Squares of differential operators for a quartic dispersion

(a) On the line, with p = −i d/dx, let H = p⁴ + 2px²p + (1/2)p² + 3x⁴ + 4x². Enclose E₀, the infimum of ⟨H⟩.
(b) As in (a), with H = p⁴ + 2px²p + 2p² + 3x⁴ + 4x².
(c) As in (a), with H = p⁴ + 2px²p + 6p² + 3x⁴ + 4x².

Bounds are rounded outwards (lower ones down, upper ones up). Gaps and percentages come from the rounded numbers as printed.

(a) H is real, so take ψ real. Products are reduced by parts: ∫fψψ′ = −½∫f′ψ², ∫fψ′ψ″ = −½∫f′ψ′² and ∫fψψ″ = ∫(½f″ψ² − fψ′²).

The squares
  ‖ψ″ − x²ψ + (6/5)ψ‖² = ⟨p⁴ + 2px²p − (12/5)p² + x⁴ − (12/5)x² − 14/25⟩
  2‖x²ψ − (3/10)ψ‖² = ⟨2x⁴ − (6/5)x² + 9/50⟩
  (29/10)‖ψ′ + (46/29)xψ‖² = ⟨(29/10)p² + (1058/145)x² − 23/5⟩
  (44/145)‖xψ‖² = ⟨(44/145)x²⟩
add up to ⟨H − 249/50⟩, so E₀ ≥ 249/50 = 4.98.

Mixing xψ′ into the squares does better:
  ‖ψ″ + (17/10)x²ψ + (23/10)xψ′ + (13/10)ψ‖² = ⟨p⁴ + (189/100)px²p − (49/10)p² + (289/100)x⁴ − (731/100)x² + 21/10⟩
  (11/100)‖x²ψ + (9/11)xψ′ − (1/11)ψ‖² = ⟨(81/1100)px²p + (11/100)x⁴ − (29/100)x² + 1/110⟩
  (2/55)‖xψ′ + (1/2)ψ‖² = ⟨(2/55)px²p − 1/110⟩
  (27/5)‖ψ′ + (79/54)xψ‖² = ⟨(27/5)p² + (6241/540)x² − 79/10⟩
  (23/540)‖xψ‖² = ⟨(23/540)x²⟩
These add up to ⟨H − 29/5⟩, so E₀ ≥ 29/5 = 5.8.

The state e^(−3x²/4) has ⟨p⁴⟩ = 27/16, ⟨px²p⟩ = 3/4, ⟨p²⟩ = 3/4, ⟨x⁴⟩ = 1/3 and ⟨x²⟩ = 1/3, so E₀ ≤ 27/16 + 3/2 + 3/8 + 1 + 4/3 = 283/48 < 5.896.

So 5.800 ≤ E₀ ≤ 5.896, a gap of 2.0% of the height above the least value of H's Weyl symbol (4.86). Numerically (uncertified) E₀ ≈ 5.8634. On the same scale the lower bounds 4.980 and 5.800 miss it by 18% and 1.3%, and the upper by 0.67%.

(b) The squares
  ‖ψ″ − x²ψ + ψ‖² = ⟨p⁴ + 2px²p − 2p² + x⁴ − 2x² − 1⟩
  2‖x²ψ − (1/3)ψ‖² = ⟨2x⁴ − (4/3)x² + 2/9⟩
  4‖ψ′ + (4/3)xψ‖² = ⟨4p² + (64/9)x² − 16/3⟩
  (2/9)‖xψ‖² = ⟨(2/9)x²⟩
add up to ⟨H − 55/9⟩, so E₀ ≥ 55/9 > 6.111.

Mixing xψ′ into the squares does better:
  ‖ψ″ + (17/10)x²ψ + (23/10)xψ′ + (6/5)ψ‖² = ⟨p⁴ + (189/100)px²p − (47/10)p² + (289/100)x⁴ − (153/20)x² + 52/25⟩
  (11/100)‖x²ψ + (9/11)xψ′ − (4/11)ψ‖² = ⟨(81/1100)px²p + (11/100)x⁴ − (7/20)x² + 13/275⟩
  (2/55)‖xψ′ − (3/4)ψ‖² = ⟨(2/55)px²p + 21/440⟩
  (67/10)‖ψ′ + (89/67)xψ‖² = ⟨(67/10)p² + (7921/670)x² − 89/10⟩
  (119/670)‖xψ‖² = ⟨(119/670)x²⟩
These add up to ⟨H − 269/40⟩, so E₀ ≥ 269/40 = 6.725.

The state e^(−2x²/3) has ⟨p⁴⟩ = 4/3, ⟨px²p⟩ = 3/4, ⟨p²⟩ = 2/3, ⟨x⁴⟩ = 27/64 and ⟨x²⟩ = 3/8, so E₀ ≤ 4/3 + 3/2 + 4/3 + 81/64 + 3/2 = 1331/192 < 6.933.

So 6.725 ≤ E₀ ≤ 6.933, a gap of 3.5% of the height above the least value of H's Weyl symbol (5.91). Numerically (uncertified) E₀ ≈ 6.9102. On the same scale the lower bounds 6.111 and 6.725 miss it by 14% and 3.1%, and the upper by 0.39%.

(c) The squares
  ‖ψ″ − x²ψ + ψ‖² = ⟨p⁴ + 2px²p − 2p² + x⁴ − 2x² − 1⟩
  2‖x²ψ − (1/2)ψ‖² = ⟨2x⁴ − 2x² + 1/2⟩
  8‖ψ′ + xψ‖² = ⟨8p² + 8x² − 8⟩
add up to ⟨H − 17/2⟩, so E₀ ≥ 17/2 = 8.5.

Mixing xψ′ into the squares does better:
  ‖ψ″ + (17/10)x²ψ + (23/10)xψ′ + ψ‖² = ⟨p⁴ + (189/100)px²p − (43/10)p² + (289/100)x⁴ − (833/100)x² + 21/10⟩
  (11/100)‖x²ψ + (9/11)xψ′ − (10/11)ψ‖² = ⟨(81/1100)px²p + (11/100)x⁴ − (47/100)x² + 19/110⟩
  (2/55)‖xψ′ − (1/2)ψ‖² = ⟨(2/55)px²p + 3/110⟩
  (103/10)‖ψ′ + (114/103)xψ‖² = ⟨(103/10)p² + (6498/515)x² − 57/5⟩
  (94/515)‖xψ‖² = ⟨(94/515)x²⟩
These add up to ⟨H − 91/10⟩, so E₀ ≥ 91/10 = 9.1.

The state e^(−3x²/5) has ⟨p⁴⟩ = 27/25, ⟨px²p⟩ = 3/4, ⟨p²⟩ = 3/5, ⟨x⁴⟩ = 25/48 and ⟨x²⟩ = 5/12, so E₀ ≤ 27/25 + 3/2 + 18/5 + 25/16 + 5/3 = 11291/1200 < 9.41.

So 9.10 ≤ E₀ ≤ 9.41, a gap of 3.7% of the height above the least value of H's Weyl symbol (8.36). Numerically (uncertified) E₀ ≈ 9.356. On the same scale the lower bounds 8.50 and 9.10 miss it by 10% and 3.1%, and the upper by 0.65%.